TM gap above band 4 of a centred rectangular photonic crystal of round rods, with plane group cm

Light in the plane of an infinite crystal obeys −∇²E = (2πν)² εE, for the field perpendicular to the plane, where ν is 1 over the vacuum wavelength. The cell is spanned by perpendicular vectors of lengths 1 and 0.8, with the extra translation (1/2, 1/2). With centres in fractional coordinates, ε = 12 in discs of radius 0.05 centred at (0.2, 1/4) and (0.3, 3/4); ε = 12 in a disc of radius 0.03 centred at (0, 1/2); and ε = 1 elsewhere. Bound max ν₄(k) and min ν₅(k) over the Brillouin zone.

Bounds, including that on |k|, are rounded outwards (lower ones down, upper ones up). So are the percentages that bound gap/midgap, which come from the printed bounds on ν.

Wave vectors are listed in the reciprocal basis, so exp(2πi G·r) is periodic for integers G = (h, j) with h + j even, and |G|² = h² + 1.5625j². The discs fill f = 4×π×0.05²/0.8 ≈ 0.03927 and 2×π×0.03²/0.8 ≈ 0.007069 of the cell. So ε has mean 1.510 and Fourier coefficients 11 × Σ f F S, where F = 2J₁(x)/x at x = 2π|G| × radius, and S is the mean of exp(−2πi G·r) over the centres. These are the first few, with each entry calculated from unrounded values:

G | G² | x | F | S | coefficient
(1, 1) | 2.5625 | 0.50, 0.30 | 0.969, 0.989 | −0.309i, −1 | −0.077 − 0.129i
(2, 0) | 4 | 0.63, 0.38 | 0.951, 0.982 | −0.809, 1 | −0.256
(0, 2) | 6.25 | 0.79, 0.47 | 0.925, 0.972 | −1, 1 | −0.324
(2, 2) | 10.25 | 1.01, 0.60 | 0.879, 0.955 | 0.809, 1 | 0.381
(3, 1) | 10.5625 | 1.02, 0.61 | 0.875, 0.954 | 0.809i, −1 | −0.074 + 0.306i
(1, 3) | 15.0625 | 1.22, 0.73 | 0.825, 0.935 | 0.309i, −1 | −0.073 + 0.110i
(4, 0) | 16 | 1.26, 0.75 | 0.815, 0.931 | 0.309, 1 | 0.181

Write [g] for a function's matrix in the kept plane waves. Ritz's method, with [ε], gives upper bounds. By Cauchy–Schwarz, multiplication by a positive g is at least the operator that is [1/g]⁻¹ on those waves and 0 on the rest. Apply that to g = c − ε, with a constant c > 12. The omitted waves then decouple and see ε = c. So replacing [ε] by c − [1/g]⁻¹ gives lower bounds, so long as each omitted wave has |k + G|² ≥ cν².

Symmetry and time reversal leave 1/4 of the zone, a quadrilateral with corners Γ = (0, 0), (1, 0), (1, 9/50) and (0, 41/50). There |k| ≤ 1.025, so c = (least omitted |G| − 1.025)²/1.76², rounded down, serves up to ν = 1.76. Where a coarse search puts the edges:

waves | next G² | c | ν₄ at Γ | ν₅ at Γ | time
17 | 15.0625 | 2.63 | ≤ 1.425, no lower bound | ≤ 1.554, no lower bound | 4 ms
41 | 36 | 7.99 | ≤ 1.397, no lower bound | ≤ 1.547, no lower bound | 6 ms
131 | 104 | 27.1 | [1.346, 1.373] | [1.505, 1.532] | 64 ms
349 | 281 | 79.9 | [1.3641, 1.3677] | [1.5229, 1.5263] | 0.7 s

With 349 waves, the symmetry points and corners have:

k | vacuum ν² | ν₄ | ν₅
Γ | 0, 41/16 (×4) | [1.364, 1.368] | [1.522, 1.527]
(1/2, 1/2) | 0.64 (×2), 2.64 (×2), 3.77 (×2) | [1.283, 1.287] | [1.584, 1.588]
(1, 0) | 1 (×2), 25/16 (×2), 89/16 (×4) | [1.154, 1.157] | [1.645, 1.648]
(1, 9/50) | 1.05 (×3), 2.18, 5.05 (×2) | [1.190, 1.193] | [1.634, 1.637]

The quadratic form is convex in k. So on a triangle, the top Ritz value in the centre's four lowest states is greatest at a corner, and bounds ν₄ from above. Five triangles give ν₄ ≤ 1.4821, as the worst cell keeps the better bound that the same test gave on a larger cell, from which it was cut:

corners | its ν there | bound kept from a larger cell
Γ, (1/2, 1/2), (0, 41/100) | 1.4546, 1.3304, 1.3226 | –
Γ, (1, 0), (1/2, 9/100) | 1.4707, 1.1966, 1.2593 | –
Γ, (1, 9/50), (1/2, 1/2) | 1.4916, 1.2583, 1.3507 | 1.4821 on Γ, (1, 9/50), (0, 41/50)
(0, 41/100), (1/2, 1/2), (0, 41/50) | 1.3219, 1.3451, 1.2570 | –
(1/2, 9/100), (1, 0), (1, 9/50) | 1.2781, 1.1662, 1.2018 | –

For ν₅, take the lower-bound form, replace it by its tangent in k at the centre, and add a large penalty, of rank four, on its own four lowest states there. The least eigenvalue is then at most ν₅², and concave in k, so it's least at a corner. Five triangles give ν₅ ≥ 1.3747:

corners | its ν there
Γ, (1/2, 9/100), (1/2, 1/2) | 1.4276, 1.5519, 1.5312
Γ, (1/2, 1/2), (0, 41/50) | 1.3747, 1.5214, 1.5436
Γ, (1, 0), (1/2, 9/100) | 1.3908, 1.5049, 1.5860
(1/2, 9/100), (1, 0), (1, 9/50) | 1.5449, 1.6301, 1.6191
(1/2, 9/100), (1, 9/50), (1/2, 1/2) | 1.5617, 1.5723, 1.5175

Now bisect the worst cell repeatedly, each half keeping its parent's bound if that is better.

triangles | max ν₄ ≤ | min ν₅ ≥ | gap/midgap ≥ | time
2 + 2 | 1.5221 | 1.3088 | not proved | 0.4 s
5 + 5 | 1.4821 | 1.3747 | not proved | 1.3 s
20 + 20 | 1.3790 | 1.5128 | 9.2% | 6.3 s
80 + 80 | 1.3677 | 1.5229 | 10.7% | 28 s

So 1.3677 < ν < 1.5229 has no TM mode. Conversely ν₄ ≥ 1.3641 at Γ and ν₅ ≤ 1.5263 there too, which encloses both edges and limits the ratio to 11.3%. Before rounding, the cutoff's uncertainty in those two levels makes up nearly all of the enclosures' combined width. Those two Ritz states hold 32% and 16% of their electric energy where ε = 12.

TE modes fill this gap: band 4 runs from below 1.229 at (1, 0) to above 1.557 at (1/2, 1/2).

With 143 waves and other sizes:

radius | max ν₄ | min ν₅
0.035, 0.015 | [1.472, 1.531] | [1.574, 1.588]
0.045, 0.025 | [1.370, 1.421] | [1.530, 1.559]
0.055, 0.035 | [1.309, 1.335] | [1.449, 1.491]
0.065, 0.045 | [1.264, 1.284] | [1.333, 1.381]

Raising ε anywhere lowers every frequency, so 1.421 < ν < 1.449 stays free of TM modes even if each radius errs independently by up to 0.005.